Three spin-½ fermions in a double well, in one dimension

Three spin-½ fermions (ħ = m = 1) move in the continuum on the whole line, in the potential v(x) = −6 exp(−(x + 1.25)²) − 6.5 exp(−(x − 1.25)²). They have the Rydberg-dressed repulsion w(r) = 0.5/[1 + (r/2)⁶]. E is the lowest doublet, and E′ the lowest quartet.

Bounds, including those on v and orbital energies, are rounded outwards (lower ones down, upper ones up). Tabulated gaps come from the printed numbers.

Cutting the line at ±6 with Neumann conditions can only lower E, and v ≥ −0.001 outside. With one, two or three particles out there, their repulsion dropped and the rest bounded as below, the energy is at least −9.447 − 0.001 = −9.448, −4.954 − 2 × 0.001 = −4.956 or −3 × 0.001 = −0.003. So a lower bound for |x| < 6 holds on the whole line, up to −9.448.

Inside the cuts, orbitals 1 to 4 have energies of at least −4.954, −4.517, −2.515, −1.705. Dropping w gives E ≥ −2 × 4.954 − 4.517 = −14.425.

A preliminary trial state gives E ≤ −13.61. Bazley's inequality w ≥ P[P(w + c)⁻¹P]⁻¹P − c holds for any projection P and shift c > 0. If P keeps the orbital products with energy under the cutoff −13.61 + 3c, all others stay at or above −13.61, and a finite matrix gives the bound. Projected singly, the pairs in the orbitals (1,1,2), even or odd under exchange, would trade means for harmonic means:
pair | number | ⟨w⟩ | 1/⟨1/(w + 0.5)⟩ − 0.5
(1,1) even | 1 | 0.483 | 0.476
(1,2) odd | 1.5 | 0.178 − 0.014 ≈ 0.164 | 0.140
(1,2) even | 0.5 | 0.178 + 0.014 ≈ 0.192 | 0.160
First order is about −14.425 + 0.483 + 1.5 × 0.164 + 0.5 × 0.192 ≈ −13.600. The cutoff −12.11 keeps three doublets and gives −13.643. The best trial state's main configurations in the first eight orbitals have these uncertified weights.
orbitals | energy | in that matrix's lowest state | in the best trial state
(1,1,2) | −2 × 4.954 − 4.517 = −14.425 | 0.9955 | 0.9918
(1,1,3) | −2 × 4.954 − 2.515 = −12.423 | 0.0035 | 0.0032
(1,2,3) | −4.954 − 4.517 − 2.515 = −11.986 | left out | 0.0023
(1,1,4) | −2 × 4.954 − 1.705 = −11.613 | left out | 0.0018
(1,2,2) | −4.954 − 2 × 4.517 = −13.988 | 0.0009 | 0.0005
all others | – | 0.0001 | 0.0004

Rayleigh–Ritz with walls at ±6 gives upper bounds, and gaps are relative to w's effect, 0.807.
c | cutoff | Neumann states | lower | upper | gap | time
0.5 | −12.11 | 3 | −13.643 | −13.605 | 4.7% | 30 ms
1 | −10.61 | 10 | −13.6210 | −13.6176 | 0.42% | 30 ms
2 | −7.61 | 45 | −13.61875 | −13.61809 | 0.082% | 30 ms
3 | −4.61 | 139 | −13.61841 | −13.61822 | 0.024% | 50 ms
7 | 7.39 | 1448 | −13.6182776 | −13.6182708 | 0.00084% | 1.0 s
With fewer states, Neumann cuts at ±2 give −14.772 inside and −13.850 outside, and walls there give −12.436. Neumann cuts at ±3 give −13.628 inside and −9.756 outside, and walls there give −13.609. Altogether −13.6182776 ≤ E ≤ −13.6182708. Even without w, the enclosures of the orbital energies would leave a gap of 2.0×10⁻⁶.

The same method encloses the other state.
state | bound without w (inside the cuts) | main orbitals and weight | lower | upper | minus E
lowest quartet | −11.986 | (1,2,3), 99% | −11.156053 | −11.156042 | [2.4622178, 2.4622356]

Other repulsions give:
w | E | E′ − E
0.05/[1 + (r/2)⁶] | [−14.34065, −14.34064] | [2.44104, 2.44106]
0.125/[1 + (r/2)⁶] | [−14.21804, −14.21803] | [2.44423, 2.44426]
0.25/[1 + (r/2)⁶] | [−14.01574, −14.01573] | [2.44992, 2.44995]
0.75/[1 + (r/2)⁶] | [−13.22949, −13.22945] | [2.47487, 2.47496]